Ising model on the layered tetragonal lattice, with J₁, J₂, J₄ and h

The infinite layered tetragonal lattice consists of the integer points (x, y, z), with metric R² = 2x² + 2y² + 3z². Each site has a spin σ = ±1, and H = Σ J σᵢσⱼ − Σ h σᵢ, counting each pair once, with couplings labelled by symmetry class.

class | R² | example | pairs per site
1 | 2 | (0,0,0) to (1,0,0) | 2
2 | 3 | (0,0,0) to (0,0,1) | 1
4 | 5 | (0,0,0) to (1,0,1) | 4

Bound the ground-state energy per site, E₀, for (J₁, J₂, J₄, h) = (3, 2, 1, 22), (3, 2, 1, 1), (−3, −2, 1, 3), (4, −1, −1, 1) and (−4, 1, −1, 1).

With spatial averages M = ⟨σ⟩ and C = ⟨σᵢσⱼ⟩, the energy per site is E = 2J₁C₁ + J₂C₂ + 4J₄C₄ − hM. An inequality that holds in every state of a small cluster can be averaged over all the cluster's symmetry images. That makes it a linear constraint on these moments in any configuration, periodic or not. Below, a, b, c, … are the values on a cluster's sites, in order, and brackets give the classes of their pairs. Each step adds a constraint that the last optimum violates, and minimizes E again. The steps were picked from a wider search, with the final certificate known.

For (3, 2, 1, 22), E = −22M + 6C₁ + 2C₂ + 4C₄. Term by term, E ≥ −34 at the moments (M, C₁, C₂, C₄) = (1, −1, −1, −1).
On the pair a (0,0,0), b (1,0,0) [in class 1], L₁ = ⟨(1−a)(1−b)⟩ = 1 − 2M + C₁ ≥ 0. It was −2 at the last optimum; now linear programming gives E ≥ −22 at (1, 1, −1, −1).
On (0,0,0), (1,0,1) [in class 4], L₂ = ⟨(1−a)(1−b)⟩ = 1 − 2M + C₄ ≥ 0. It was −2; now E ≥ −14 at (1, 1, −1, 1).
On (0,0,0), (0,0,1) [in class 2], L₃ = ⟨(1−a)(1−b)⟩ = 1 − 2M + C₂ ≥ 0. It was −2; now E ≥ −12 at (0, −1, −1, −1).
On the right triangle a (0,0,0), b (1,0,0), c (0,0,1) [ab in class 1; ac in 2; bc in 4], ⟨(a+b+c)²⟩ = 3 + 2C₁ + 2C₂ + 2C₄ ≥ 1, as the sum is odd, so L₄ = 1 + C₁ + C₂ + C₄ ≥ 0. It was −2; now E ≥ −34/3 at (1/3, −1/3, −1/3, −1/3).
On the rectangle a (0,0,0), b (1,0,0), c (0,0,1), d (1,0,1) [ab, cd in 1; ac, bd in 2; ad, bc in 4], ⟨(a+b+c+d−1)²⟩ = 5 − 8M + 4C₁ + 4C₂ + 4C₄ ≥ 1, so L₅ = 1 − 2M + C₁ + C₂ + C₄ ≥ 0. It was −2/3; now E ≥ −11 at (1/2, 0, 0, 0).
The certificate is E + 11 = (11/2)L₁ + (7/2)L₂ + (3/2)L₃ + (1/2)L₅, in which no term is negative. From above, a search of periodic cells suggests σ = −1 only where 2x + 2y + z ≡ 0 mod 4 (4-site cell). Per cell 4 of 8, 2 of 4 and 8 of 16 pairs are antiparallel, which matches the optimum, so E₀ = −11.
Relative to the ordering energy (a uniformly random configuration’s energy minus this one’s), 11, the gap went 209%, 100%, 27%, 9.1%, 3.0%, 0, and dropping one constraint reopens it to 100% (L₁), 64% (L₂), 27% (L₃) or 3.0% (L₅). For general couplings the multipliers are (4J₁ − 2J₂ − 8J₄ + h)/4 on L₁, (8J₄ + h − 4J₁ − 2J₂)/4 on L₂, (2J₂ + h − 4J₁ − 8J₄)/4 on L₃ and (4J₁ + 2J₂ + 8J₄ − h)/4 on L₅. Varying J₂ alone, the proof holds for 1 ≤ J₂ ≤ 9. Below 1 the structure is beaten by σ = +1 everywhere, with moments (1, 1, 1, 1). Above 9 it is beaten by σ = −1 only where x + y + z ≡ 0 mod 2 (2-site cell), with moments (0, −1, −1, 1).

For (3, 2, 1, 1), E = −M + 6C₁ + 2C₂ + 4C₄. With L₁ to L₅, E ≥ −8 at (0, −1, 1, −1).
The certificate is E + 8 = (3/2)L₄ + (1/2)L₅ + 4(1 + C₁) + 2(1 + C₄). Take σ = −1 only where x + y ≡ 0 mod 2 (2-site cell). Per cell 4 of 4, 0 of 2 and 8 of 8 pairs are antiparallel, which matches the optimum, so E₀ = −8.
Relative to the ordering energy, 8, dropping one constraint reopens the gap to 38% (L₄). Dropping just L₅ costs nothing. The simpler choice of σ = +1 everywhere has moments (1, 1, 1, 1), so the certificate's nonzero terms are L₄ = 4, L₅ = 2, 1 + C₁ = 2 and 1 + C₄ = 2, and it lies (3/2)·4 + (1/2)·2 + 4·2 + 2·2 = 19 above the lower bound.

For (−3, −2, 1, 3), E = −3M − 6C₁ − 2C₂ + 4C₄. With L₁ to L₅, E ≥ −12 at (0, 1, 1, −1).
On the sites of L₄, (b+c−a)² ≥ 1 gives L₆ = 1 − C₁ − C₂ + C₄ ≥ 0. It was −2; now E ≥ −8 at (0, 1, −1, −1).
The certificate is E + 8 = (3/2)L₂ + 2L₆ + 4(1 − C₁) + (1/2)(1 + C₄). Take σ = −1 only where z ≡ 0 mod 2 (2-site cell). Per cell 0 of 4, 2 of 2 and 8 of 8 pairs are antiparallel, which matches the optimum, so E₀ = −8.
Relative to the ordering energy, 8, the gap went 50%, 0, and dropping one constraint reopens it to 50% (L₆). Dropping just L₂ costs nothing. As M = −(1/2)L₂ + (1/2)(1 + C₄), any configuration within ε of E₀ has −(1/3)ε ≤ M ≤ ε.

For (4, −1, −1, 1), E = −M + 8C₁ − C₂ − 4C₄. With L₁ to L₆, E ≥ −13 at (0, −1, 1, 1).
On the sites of L₄, (a+b−c)² ≥ 1 gives L₇ = 1 + C₁ − C₂ − C₄ ≥ 0. It was −2; now E ≥ −11 at (0, −1, −1, 1).
The certificate is E + 11 = (1/2)L₁ + L₇ + (13/2)(1 + C₁) + 3(1 − C₄). Take σ = −1 only where x + y + z ≡ 0 mod 2 (2-site cell). Per cell 4 of 4, 2 of 2 and 0 of 8 pairs are antiparallel, which matches the optimum, so E₀ = −11.
Relative to the ordering energy, 11, the gap went 18%, 0, and dropping one constraint reopens it to 18% (L₇). Dropping just L₁ costs nothing. For general couplings the multipliers are h/2 on L₁, −J₂ on L₇, (4J₁ + 2J₂ − h)/2 on (1 + C₁) and J₂ − 4J₄ on (1 − C₄). Varying h alone, the proof holds for 0 ≤ h ≤ 14. Above 14 the structure is beaten by σ = +1 everywhere, with moments (1, 1, 1, 1).

For (−4, 1, −1, 1), E = −M − 8C₁ + C₂ − 4C₄. With L₁ to L₇, E ≥ −13 at (0, 1, −1, 1).
On the sites of L₄, (a−b+c)² ≥ 1 gives L₈ = 1 − C₁ + C₂ − C₄ ≥ 0. It was −2; now E ≥ −12 at (1, 1, 1, 1).
The certificate is E + 12 = (1/2)L₃ + (1/2)L₈ + (15/2)(1 − C₁) + (7/2)(1 − C₄). Take σ = +1 everywhere. Per cell 0 of 2, 0 of 1 and 0 of 4 pairs are antiparallel, which matches the optimum, so E₀ = −12.
Relative to the ordering energy, 12, the gap went 8.3%, 0, and dropping one constraint reopens it to 8.3% (L₈). Dropping just L₃ costs nothing. For general couplings the multipliers are h/2 on L₃, (2J₂ − h)/2 on L₈, (h − 4J₁ − 2J₂)/2 on (1 − C₁) and (h − 2J₂ − 8J₄)/2 on (1 − C₄). Varying h alone, the proof holds for 0 ≤ h ≤ 2.

The searches whose results were kept took 0.6 s.